A Delsarte–Yudin test of the harmonic frame {0, 1, 3, 14} modulo 20 as a ground state of 1/r on ℂP³

N = 20 pure states of a system with 4 levels act as classical particles. Unit vectors x and y have the distance r = √(1 − |⟨x,y⟩|²). The energy E sums 1/r over all 190 pairs, and E₀ is its minimum. The candidate is the states with amplitudes ω^(ja)/√4, where ω = exp(2πi/20), a runs over 0, 1, 3, 14, and j = 0, …, 19.

Bounds are rounded outwards (lower ones down, upper ones up). Unlike other decimals, differences from a bound (also as percentages) use its printed value.

Among the a, the differences 1, 2, …, 10 modulo 20 occur 1, 1, 1, 0, 0, 1, 1, 0, 1, 0 times. So |Σ ω^(ja)|² = 5, 5, 5, 1, 0, 5, 5, 1, 5, 0 for j = 1, …, 10, and dividing by 16 gives the squared overlaps.

With t = |⟨x,y⟩|², a pair has f(t) = 1/(1 − t)^(1/2). The zonal polynomials of ℂP³ are P₁ = (4t − 1)/3, P₂ = (15t² − 10t + 1)/6, P₃ = (56t³ − 63t² + 18t − 1)/10, P₄ = (210t⁴ − 336t³ + 168t² − 28t + 1)/15, … Decimals are calculated from unrounded values, and then rounded.
t | partners n | f | P₁ | P₂ | P₃ | P₄
0 | 3 | 1 | −1/3 | 1/6 | −1/10 | 1/15
1/16 | 4 | 1.032796 | −1/4 | 37/512 | −11/1024 | −377/32768
5/16 | 12 | 1.206045 | 1/12 | −169/1536 | 93/5120 | 13273/491520
So E/N = ½ Σ n f = 10.80186. The candidate's structure factors S_k = 1 + Σ n P_k are S₁ = 0, S₂ = 15/32, S₃ = 7/8, S₄ = 3027/2048, so it's a 1-design. Any configuration's S_k are sums of squares, and for h = Σ c_k P_k,
2E/N = 20c₀ − h(1) + Σ n (f − h) + Σ_(k≥1) c_k S_k.
A bound needs h ≤ f and c₁, c₂, … ≥ 0.

Interpolating f at its own 0, 1/16, 1/16, 5/16, 5/16 gives Newton coefficients 1, 0.5247289, 0.4175257, 0.4837576, 0.599798, and h = 1.191435 + 0.7659327 P₁ + 0.4926563 P₂ + 0.2108969 P₃ + 0.04284272 P₄. It proves E₀/N ≥ 10.5624, and misses the candidate by (c₂S₂ + c₃S₃ + c₄S₄)/2 ≈ 0.239.

In an ideal 2-design, the 19 partners would have Σt = 4, Σt² = 1. Radau quadrature puts them at 0 and the root of 4t − 1, with weights 3, 16. The divided differences of f at 0, 1/4, 1/4 are
order 0: 1, 1.154701, 1.154701
order 1: 0.6188022, 0.7698004
order 2: 0.6039928
Newton's products expand as
t = 1/4 + (3/4) P₁
t(t − 1/4) = 3/80 + (5/16) P₁ + (2/5) P₂
So h = 1.17735 + 0.6528494 P₁ + 0.2415971 P₂. The slack f − h = t(t − 1/4)² f⁽³⁾(ξ)/6 is nonnegative, like every derivative of f. Hence E₀/N ≥ (20c₀ − h(1))/2 ≈ (20 × 1.17735 − 2.071797)/2, and
10.7376 ≤ E₀/N ≤ 10.8019.

These bounds differ by 0.0643, which is 11% of the 0.598 saved over random positions. Of the slack, 3.7% comes from t = 1/16, 8.2% from t = 5/16 and 88.1% from S₂. The candidate is not a ground state: numerical descent reaches a verified E/N ≤ 10.7377, which is below the candidate's E/N by 0.0642, or over 99% of the gap. So 10.7376 ≤ E₀/N ≤ 10.7377.

Lower degrees give 10.69 (degree 1, contacts at 0.211).